Lehmann's bounds on three ¹A₁ levels of He₅⁸⁺ (twisted bow tie, R = 1.25 bohr)

Two electrons move in the continuum around fixed nuclei: the equilateral triangles He(1)–He(2)–He(3) and He(1)–He(4)–He(5), of side R, point in opposite directions from He(1), in perpendicular planes, where R = 1.25. In atomic units Ĥ = h₁ + h₂ + 1/r₁₂, with h = −∇²/2 − 2/r_He(1) − 2/r_He(2) − 2/r_He(3) − 2/r_He(4) − 2/r_He(5). Energies omit the nuclear repulsion, 6·4/1.25 + 4·4/2.3385 ≈ 26.042. The point group is D2d, with He(1) at (0, 0, 0) and He(2) at (0.44, −0.44, 1.08) and the others placed by symmetry. In the sector ¹A₁ (totally symmetric), the levels are E₀ ≤ E₁ ≤ …, with each multiplet counted once. Enclose the lowest few together.

Energy bounds are rounded outwards (lower ones and ρ down, upper ones up), and certified gaps are rounded up. Heights above E₀ and their percentages come from the printed bounds.

The states of h below −2.27 are counted by the eigenvalues above 1 of its Birman–Schwinger kernel. Expanding that in 1925 Sturmians, with a bound on the rest, shows that eigenvalue number 28 is at most 0.985, so there are only 27: 6×a₁ + 6×b₂ + 6×e + 2×b₁ + a₂. Gaussian orbitals |i⟩ approximate those, and a₁ + b₂ more allow for correlation. Bounds on their residuals prove h ≥ Σ eᵢ|i⟩⟨i| − 2.27(1 − P), where P projects on all 29. These are the main ones used below, with their radius about the centre of charge, their mean inverse distance from each kind of centre (which shows where they sit) and their e:

orbital | √⟨r²⟩ | ⟨1/r_He(1)⟩ | ⟨1/r_He(2)⟩ | e
1a₁ | 0.858 | 1.91 | 0.87 | −8.545
1b₂ | 1.26 | 0.92 | 1.02 | −7.342
2a₁ | 1.31 | 1.42 | 0.94 | −6.162
1e | 1.33 | 0.87 | 0.95 | −6.120
3a₁ | 1.7 | 0.81 | 0.60 | −4.247
4a₁ | 2.3 | 0.61 | 0.57 | −3.347

Without repulsion a configuration has its bare energy, the sum of its e. A state with an electron outside P is only known to lie above −8.545 − 2.27 = −10.815, a ceiling on every bound from these orbitals. Bazley's projection restores part of the repulsion: by Cauchy–Schwarz, 1/r₁₂ is at least the operator that is (Q r₁₂ Q)⁻¹ on a set Q of configurations and 0 elsewhere, so that replacement lowers every level.

Alone in Q, a configuration is lifted by 1/⟨r₁₂⟩, which is less than its true ⟨1/r₁₂⟩, while the others stay at their bare energies. The lowest few are:

sector | configuration | bare | ⟨r₁₂⟩ | bare + 1/⟨r₁₂⟩ | ⟨1/r₁₂⟩
¹A₁ | (1a₁)² | −8.545 − 8.545 = −17.090 | 1.097 | −16.18 | 1.22
¹A₁ | 1a₁ 2a₁ | −8.545 − 6.162 = −14.707 | 1.351 | −13.97 | 1.17
¹A₁ | (1b₂)² | −7.342 − 7.342 = −14.684 | 1.606 | −14.06 | 0.894
¹A₁ | 1a₁ 3a₁ | −8.545 − 4.247 = −12.792 | 1.745 | −12.22 | 0.738
¹A₁ | (2a₁)² | −6.162 − 6.162 = −12.324 | 1.651 | −11.72 | 0.882
¹A₁ | (1e)² | −6.120 − 6.120 = −12.240 | 1.373 | −11.51 | 1.02
¹A₁ | 1a₁ 4a₁ | −8.545 − 3.347 = −11.892 | 2.331 | −11.46 | 0.564

That projection supplies a ρ ≤ Eₙ. Take the lowest n Ritz functions ψ of K correlated Gaussians, with upper bounds λ and residuals r = (Ĥ − λ)ψ. If their matrix of (Ĥ − x)(Ĥ − ρ) has k negative eigenvalues, then at least k levels lie between x and ρ, so Eₙ₋ₖ > x. That is Lehmann's bound. Even with half its kinetic energy, h is certified to stay above −11.3. So with T the electrons' kinetic energy and any s > 0, Ĥ + c ≥ (T + s)/2 for c = 22.6 + s/2. Dividing the product by Ĥ + c gives a weighted bound, in which (ρ + c)μ takes the place of ‖r‖² when x is near λ, for a certified μ ≥ 2⟨r|(T + s)⁻¹|r⟩. For comparison, "one by one" estimates the gap from applying that to single functions from the top down, each taking as its ρ the better of the result for the level above and Bazley's bound on it.

¹A₁ has 7·8/2 (a₁⊗a₁) + 7·8/2 (b₂⊗b₂) + 6·7/2 (e⊗e) + 2·3/2 (b₁⊗b₁) + 1·2/2 (a₂⊗a₂) = 81 configurations. With Q made from the lowest orbitals:

orbitals | size of Q | E₀ ≥ | E₁ ≥ | E₂ ≥ | E₃ ≥
1 | 1 | −16.179 | −14.707 | −14.684 | −12.792
2 | 2 | −16.154 | −14.707 | −14.026 | −12.792
3 | 4 | −16.105 | −14.070 | −13.701 | −12.792
5 | 5 | −16.094 | −14.066 | −13.688 | −12.792
8 | 10 | −16.078 | −14.059 | −13.670 | −12.197
11 | 16 | −16.074 | −14.042 | −13.670 | −12.196
17 | 31 | −16.067 | −14.035 | −13.634 | −12.184
27 | 67 | −16.060 | −14.026 | −13.622 | −12.165
28 | 74 | −16.051 | −14.019 | −13.606 | −12.150
29 | 81 | −16.048 | −14.014 | −13.603 | −12.149

Take n = 3, ρ = −12.149, s = 5 and c = 25.1. In brackets is each Ritz value's gap to its weighted lower bound, with both rounded outwards:

K | λ₀ | λ₁ | λ₂ | seconds
6 | −15.827 (1.423) | −13.837 (2.580) | −13.196 (1.946) | 0.7
12 | −15.948 (0.227) | −13.910 (0.532) | −13.400 (0.943) | 1.5
24 | −15.972 (0.061) | −13.941 (0.174) | −13.442 (0.310) | 3.9
48 | −15.979 (0.013) | −13.951 (0.028) | −13.456 (0.062) | 14
96 | −15.9807 (0.0017) | −13.9530 (0.0039) | −13.4587 (0.0083) | 51
192 | −15.98087 (0.00026) | −13.95328 (0.00068) | −13.4590 (0.0013) | 190

At K = 192, the certified gaps compare with the estimates from the matrix's diagonal alone:

level | ‖r‖²/(ρ − λ) | unweighted gap | μ(ρ + c)/(ρ − λ) | weighted gap | one by one
E₀ | 0.420/3.83187 ≈ 0.11 | 0.12 | 7.42×10⁻⁵·12.951/3.83187 ≈ 0.00025 | 0.00026 | 0.00041
E₁ | 0.410/1.80428 ≈ 0.23 | 0.23 | 9.39×10⁻⁵·12.951/1.80428 ≈ 0.00067 | 0.00068 | 0.0022
E₂ | 0.491/1.3100 ≈ 0.37 | 0.38 | 0.000120·12.951/1.3100 ≈ 0.0012 | 0.0013 | 0.0012

level | leading configurations (uncertified) | best enclosure | height above E₀
E₀ | (1a₁)² 96% | [−15.98113, −15.98087] | —
E₁ | (1b₂)² 73%, 1a₁ 2a₁ 22% | [−13.95396, −13.95328] | [2.02691, 2.02785] (±0.023%)
E₂ | 1a₁ 2a₁ 72%, (1b₂)² 23% | [−13.4603, −13.4590] | [2.52057, 2.52213] (±0.031%)